Weighted cluster bounds for the ionic t–V model on the diamond chain at n = 1/2

Spinless fermions move on an infinite one-dimensional lattice with sites A, B and C in each cell. Each cell's bonds, with the far end's cell offset in brackets, are A–B, A–C, B–A(1), C–A(1). Coordination numbers are 4 for A, and 2 for B and C.

  H = Σ_bonds [−t T_ij + V q_i q_j] + Σ_sites ε q_i,

with T_ij = c†_i c_j + h.c. and q_i = n_i − ½. Here t = 1 and V = 4; ε = −1 on A; ε = 1 on B and C. There are n = 1/2 fermions per site, or 3/2 per cell, and e is the ground-state energy per site. How well do clusters of 2 to 14 sites bound e from below?

Bounds are rounded outwards (lower ones down, upper ones up), and a tiny safety margin can shift even round values. Unless stated otherwise, gaps and percentages come from the printed numbers.

Single bonds. Sharing each site's terms equally among its bonds writes H − μ Σ q_i, with μ = 3, as a sum of two-site operators h.
  4 per cell (1 = A, 2 = B): h = −T_12 + 4 q_1 q_2 − (q_1 + q_2). With N = 0 to 2 fermions the lowest levels are 2, −2 and 0.
A cell has ⟨Σ q_i⟩ = 0, so e ≥ 4 × (−2)/3 ≥ −2.6667.

Upper bounds come from trial states. Uncorrelated sites, filled at random so as to minimize just the on-site terms, have energy −1. A Hartree–Fock state in a quadrupled cell (densities that differ by up to 0.56 on equivalent sites) gives e ≤ −1.23482. Matrix-product states of bond dimension 16 and 40 give e ≤ −1.20406 and −1.37297. Large domains of trial states with densities 1/3 and 2/3 give e ≤ −1.49755. A gap is the distance from a lower bound to −1.49755, relative to the energy −1 + 1.49755 = 0.49755 gained over the uncorrelated sites.

Anderson's clusters. Averaging a ground state over the lattice's symmetries keeps its energy and gives equivalent terms equal means. The equivalent sites are B ~ C. So if a cluster operator h has the same total coefficient, for each type of term, as one cell of H − μ Σ q_i, then 3e = ⟨h⟩, which is at least the lowest level λ of h over all sectors of particle number. Each bound has its own best μ, and a cluster's means refer to a mixture of the lowest states of h with the right density. The table gives the lower bound on e when each total is shared equally, and when the shares are optimized. Sites are named by position, so B1 is site B of cell 1.
row | sites | shape | bonds | largest sector | equal weights | optimized | gap | seconds
(a) | A0 B0 C0 | path | 2 | 3 | −1.85386 | −1.85386 | 72% | <0.1
(b) | A0 B0 A1 | path | 2 | 3 | −2.00001 | −2.00001 | 101% | <0.1
(c) | A0 B0 C0 A1 | 4-ring | 4 | 6 | −1.60948 | −1.60948 | 22% | <0.1
(d) | A0 B0 C0 A1 B1 | 4-ring, one dangling site | 5 | 10 | −1.60284 | −1.56555 | 14% | <0.1
(e) | A0 B0 C0 A1 B1 C1 | 4-ring, two dangling sites | 6 | 20 | −1.57110 | −1.52275 | 5.1% | <0.1
(f) | A0 B0 C0 A1 B1 C1 A2 | two 4-rings | 8 | 35 | −1.55908 | −1.51365 | 3.2% | <0.1
(g) | A0 B0 C0 A1 B1 C1 A2 B2 | two 4-rings, one dangling site | 9 | 70 | −1.55458 | −1.51325 | 3.2% | 0.1
(h) | A0 B0 C0 A1 B1 C1 A2 B2 C2 | two 4-rings, two dangling sites | 10 | 126 | −1.53925 | −1.50740 | 2.0% | 0.2
(i) | A0 B0 C0 A1 B1 C1 A2 B2 C2 A3 | three 4-rings | 12 | 252 | −1.53970 | −1.50573 | 1.6% | 0.2
(j) | A0 B0 C0 A1 B1 C1 A2 B2 C2 A3 B3 C3 | three 4-rings, two dangling sites | 14 | 924 | −1.52746 | −1.50293 | 1.1% | 0.7
(k) | A0 B0 C0 A1 B1 C1 A2 B2 C2 A3 B3 C3 A4 B4 | four 4-rings, one dangling site | 17 | 3432 | −1.52872 | −1.50226 | 0.95% | 3
With equal weights (i) and (k) each lose to some smaller cluster. Optimized, (e) with 6 sites beats every equal-weight row.

Number the sites as listed, from 1. Row (d) has bonds 12 13 24 34 45. Its optimized weights, at μ = 2.8, round to
  h = −1.38(T_12 + T_13)/2 − 1.72(T_24 + T_34)/2 − 0.9 T_45 + 2.81(q_1 q_2 + q_1 q_3)/2 + 12.2(q_2 q_4 + q_3 q_4)/2 + 0.99 q_4 q_5 − 1.47 q_1 − 2.33 q_4 − 3.07(q_2 + q_3)/2 − 0.53 q_5.
With 0, 1, 2, … fermions the lowest levels are about 7.70, −1.70, −4.698, −4.700, −4.697, 0.30. The proved minimum gives e ≥ −4.70047/3 ≥ −1.56683. A separate certificate, not shown, has less rounded coefficients, and its own minimum over all particle numbers gives −1.56555.

Row (e) has bonds 12 13 24 34 45 46. Its optimized weights, at μ = 2.74, round to
  h = −0.93(T_12 + T_13)/2 − 1.32(T_24 + T_34)/2 − 1.75(T_45 + T_46)/2 + 1.92(q_1 q_2 + q_1 q_3)/2 + 12.96(q_2 q_4 + q_3 q_4)/2 + 1.12(q_4 q_5 + q_4 q_6)/2 − 1.02 q_1 − 2.72 q_4 − 2.97(q_2 + q_3)/2 − 0.51(q_5 + q_6)/2.
The levels are about 7.61, −2.49, −4.568, −4.568, −4.568, −4.570, 0.39. The proved minimum gives e ≥ −4.57036/3 ≥ −1.52346. A separate certificate with less rounded coefficients gives −1.52275.

Row (h) has bonds 12 13 24 34 45 46 57 67 78 79. In its certificate, at μ = 2.79, h is the sum over rows of the coefficient times the average of the operators.
operators | equal share | mean at equal shares (uncertified) | optimized coefficient, rounded
T_ij, total −4:
  T_12, T_13 | 1/5 | 0.42 | −0.33
  T_24, T_34 | 1/5 | 0.19 | −0.9
  T_45, T_46 | 1/5 | 0.26 | −1.23
  T_57, T_67 | 1/5 | 0.21 | −0.8
  T_78, T_79 | 1/5 | 0.31 | −0.74
q_i q_j, total 16:
  q_1 q_2, q_1 q_3 | 1/5 | −0.21 | 1.19
  q_2 q_4, q_3 q_4 | 1/5 | −0.20 | 3.6
  q_4 q_5, q_4 q_6 | 1/5 | −0.22 | 4.54
  q_5 q_7, q_6 q_7 | 1/5 | −0.21 | 6.67
  q_7 q_8, q_7 q_9 | 1/5 | −0.22 | 0
q_i on A, total −3.79:
  q_1 | 1/3 | 0.07 | −0.59
  q_4 | 1/3 | 0.03 | −1.83
  q_7 | 1/3 | 0.03 | −1.37
q_i on B and C, total −3.58:
  q_2, q_3 | 1/3 | −0.04 | −1.33
  q_5, q_6 | 1/3 | −0.02 | −2.25
  q_8, q_9 | 1/3 | −0.01 | 0
The levels are about 7.68, 1.35, −3.31, −4.524, −4.524, −4.521, −4.523, −4.523, −2.77, 0.31. The proved minimum gives e ≥ −4.52353/3 ≥ −1.50785. A separate certificate with less rounded coefficients gives −1.50740. Equal weights let ⟨T_12⟩ exceed ⟨T_24⟩ by 0.23, and the optimum brings both to about 0.24.

Reweighting (h) gains 0.03185, or 76% of its gap at equal weights. By the unrounded bounds of separate runs, reweighting only T_ij gives 51% of that gain, only q_i q_j gives 29% and only q_i gives 12%. Reweighting all but T_ij gives 58%, all but q_i q_j gives 59% and all but q_i gives 66%.

The gap 0.00985 of (h) splits among the terms of H by the difference of their uncertified means:
term | coefficient per site | mean in the bound | in the best trial state | part of the gap
T_ij | −4/3 | 0.24287 | 0.22875 | 0.01883
q_i q_j | 16/3 | −0.21588 | −0.22031 | −0.02363
q_i on A | −1/3 | 0.04829 | 0.02640 | 0.00730
q_i on B and C | 2/3 | −0.02415 | −0.01320 | 0.00730
These approximate parts add up to 0.00980.

Result: −1.50226 ≤ e ≤ −1.49755, a gap of 0.95%. The lower bound comes from row (k), by a separate certificate that is not shown. The best single-domain mean-field energy found, −1.23482, is too high by 0.26273 to 0.26744.